Exactly solvable pieces for the spin-3/2 Heisenberg model on the stacked trellis lattice, J = (1/4, −1/2, 1, 1/4)

Spins 3/2 sit on the infinite stacked trellis lattice (identical layers directly above each other). Its 3D cell has two sites (A1, A2), and A1(1,0,0) is A1 shifted by (1,0,0) cells. Each cell's seven bonds form four symmetry classes:
class 1, J₁ = 1/4: A1–A1(1,0,0), A2–A2(1,0,0) (in a layer, making chains)
class 2, J₂ = −1/2: A1–A2, A1–A2(1,0,0) (in a layer, making chains)
class 3, J₃ = 1: A1–A2(0,1,0) (in a layer, making dimers)
class 4, J₄ = 1/4: A1–A1(0,0,1), A2–A2(0,0,1) (between layers, making chains)
H = Σ J Sᵢ·Sⱼ counts each bond once, with ħ = 1. Bound the ground-state energy per site, e.

Decimal bounds are rounded outwards (lower ones down, upper ones up). Gaps and percentages come from the printed numbers.

Let cₖ be the mean of ⟨S·S⟩ over class k. The classes have 1, 1, 1/2 and 1 bonds per site, so e = (1/4)c₁ − (1/2)c₂ + (1/2)c₃ + (1/4)c₄. An operator inequality on a small piece, averaged over its symmetry copies, constrains c₁, c₂, c₃ and c₄ in any state. Minimizing e under such constraints gives a lower bound. A piece's sites are numbered as listed, and a sum of spins shares its letter with its quantum number.

Single bonds allow −15/4 ≤ c₁, c₂, c₃, c₄ ≤ 9/4, so e ≥ −39/8, with the optimum c = (−15/4, 9/4, −15/4, −15/4).

Stars.
(a) On the two-arm star {A1, A1(1,0,0), A2(0,1,0)}, K = S₂+S₃ and T = S₁+K give S₁·K = (1/2)T(T+1) − (1/2)K(K+1) − 15/8, with minimum −6 at (K, T) = (3, 3/2) (next −9/2 at (2, 1/2), then −7/2 at (3, 5/2)). Its bonds 1–2 (class 1) and 1–3 (class 3) give c₁ + c₃ ≥ −6, which the last optimum's −15/2 violates.
(b) The two-arm star {A1, A1(0,0,1), A2(0,1,0)} has the levels of (a). Its bonds 1–3 (class 3) and 1–2 (class 4) give c₃ + c₄ ≥ −6, which the last optimum's −15/2 violates.
By c₂ ≤ 9/4, (a) and (b), e = (1/2)(−c₂) + (1/4)(c₁ + c₃) + (1/4)(c₃ + c₄) ≥ −9/8 − 3/2 − 3/2 = −33/8, now at c = (−9/4, 9/4, −15/4, −9/4).

Simplices gain nothing, as c = (−9/4, 9/4, −15/4, −9/4) still satisfies the one inequality kept for these pieces: c₁ + 2c₂ ≥ −21/4, from equal weights on the triangle {A1, A2, A2(1,0,0)}.

Complete multipartite pieces.
(c) On the square {A1, A2(1,1,0), A1(1,0,0), A2(0,1,0)} (opposite corners first), K = S₁+S₂, L = S₃+S₄ and T = K+L give K·L = (1/2)T(T+1) − (1/2)L(L+1) − (1/2)K(K+1), with minimum −12 at (K, L, T) = (3, 3, 0) (next −11 at (3, 3, 1)). Its bonds 1–3, 2–4 (class 1) and 1–4, 2–3 (class 3) give 2c₁ + 2c₃ ≥ −12, which the last optimum's −12 just meets.
They gain nothing, as c = (−9/4, 9/4, −15/4, −9/4) still satisfies all 5 inequalities kept for these pieces. The others aren't listed here.

Pieces with weighted inner bonds.
(d) On the triangle {A1, A2, A2(1,0,0)}, K = S₂+S₃ and T = S₁+K give −4S₁·K + 3S₂·S₃ = −2T(T+1) + (7/2)K(K+1) − 15/4, with minimum −57/4 at (K, T) = (1, 5/2) and (2, 7/2) (next −45/4 at (0, 3/2) and (3, 9/2), then −17/4 at (1, 3/2)). Its bonds 2–3 (class 1) and 1–2, 1–3 (class 2), counted with their weights, give 3c₁ − 8c₂ ≥ −57/4, which the last optimum's −99/4 violates.
By c₃ ≥ −15/4, (a), (b) and (d), e = (3/16)c₃ + (1/16)(c₁ + c₃) + (1/4)(c₃ + c₄) + (1/16)(3c₁ − 8c₂) ≥ −45/64 − 3/8 − 3/2 − 57/64 = −111/32, now at c = (−9/4, 15/16, −15/4, −9/4).

Trial states give upper bounds.
Point the spins in a plane, with A1 at 0°, A2 at 60°, and turn them by 240°, 120° and 180° per cell along the three axes. Then c₁ = (9/4)cos 120°, c₂ = (9/4)cos 60°, c₃ = (9/4)cos 180° and c₄ = (9/4)cos 180°, so e ≤ −81/32 = −2.53125.
Put the whole cell up, reversing with each step along the second or third axis. Then 0 of 2, 0 of 2, 1 of 1 and 2 of 2 bonds are antiparallel, so c = (9/4, 9/4, −9/4, −9/4) and e ≤ −9/4 = −2.25.
On each antiparallel bond of class 3, with i up and j down, now apply exp(−2iθ SˣᵢSʸⱼ), and write s = sin θ, u = cos θ. These gates commute, and a partner of spin S shortens a site's mean spin by u^(2S). Summing 2S over a site's partners gives m = 3. With g = uᵐ⁻¹, a gated bond's ⟨S·S⟩ is multiplied by gᵢgⱼ + s(gᵢ + gⱼ), and any other's by u^(2S) for each partner that its ends don't share:
  c₁ = (9/4)u⁶
  c₂ = (9/4)u⁶
  c₃ = −(9/4)u⁴ − (9/2)su²
  c₄ = −(9/4)u⁶
At s = 0.19, c ≈ (2.0150, 2.0150, −2.9146, −2.0150) and e ≤ −2.4648.
Or isolate the bond {A1, A2(0,1,0)}, repeated in every cell. Rotation-averaged ground states make all other bonds vanish. So e ≤ (−15/4)/2 = −15/8 = −1.875.

Each row keeps the pieces above it, except in the last column. Gaps run from the exact fractions above to the −81/32 of the coplanar state, relative to its magnitude.
pieces added | inequalities kept for these pieces (the strongest for each left side) | e ≥ | gap | e ≥ from these and single bonds
single bonds | 8 | −4.8750 | 93% | −4.8750
stars | 36 | −4.1250 | 63% | −4.1250
simplices | 1 | −4.1250 | 63% | −4.8750
complete multipartite pieces | 5 | −4.1250 | 63% | −4.1250
pieces with weighted inner bonds | 157 | −3.4688 | 37% | −3.8572
The last column also rests on:
  2c₃ + 2c₄ ≥ −12, from equal weights on the square {A1, A2(0,1,1), A1(0,0,1), A2(0,1,0)} (opposite corners first)
  11c₁ + 8c₂ + 4c₃ + 8c₄ ≥ −261/4, from weights 4 (1–2, 1–3, 1–4, 1–5, 1–6, 1–7, 1–8) and 3 (7–8) on the 8-site piece {A1, A1(1,0,0), A1(−1,0,0), A1(0,0,1), A1(0,0,−1), A2(0,1,0), A2, A2(1,0,0)}
  for complete multipartite pieces, e = (1/2)(−c₂) + (1/8)(2c₁ + 2c₃) + (1/8)(2c₃ + 2c₄) ≥ −9/8 − 3/2 − 3/2 = −33/8
  for pieces with weighted inner bonds, e = (27/56)c₃ + (3/14)c₄ + (15/224)(3c₁ − 8c₂) + (1/224)(11c₁ + 8c₂ + 4c₃ + 8c₄) ≥ −405/224 − 45/56 − 855/896 − 261/896 = −27/7
Of the inequalities kept in all rows together, 192 aren't printed above, as no bound in the table needs them.

So −3.4688 ≤ e ≤ −2.5312. The coplanar state, with c = (−9/8, 9/8, −9/4, −9/4), leaves slack 3/2 in c₃ ≥ −15/4, 21/8 in (a), 3/2 in (b) and 15/8 in (d). Multiplied by 3/16, 1/16, 1/4 and 1/16, that is 30.0%, 17.5%, 40.0% and 12.5% of the gap of 15/16. With e ≤ −81/32, single bonds and the lettered inequalities force c₂ ≥ −0.938; c₃ ≤ −0.937; c₄ ≤ 1.500.

Varying J₂ alone also uses:
  c₁ − 4c₂ ≥ −27/4, from weights 1 (2–3) and −2 (1–2, 1–3) on the triangle {A1, A2, A2(1,0,0)}
The bound is then a broken line:
J₂ | optimal c | e ≥
−2 to −1 | (9/4, 9/4, −15/4, −9/4) | −15/8 + (9/4)J₂
−1 to −2/3 | (−3/4, 3/2, −15/4, −9/4) | −21/8 + (3/2)J₂
−2/3 to 0 | (−9/4, 15/16, −15/4, −9/4) | −3 + (15/16)J₂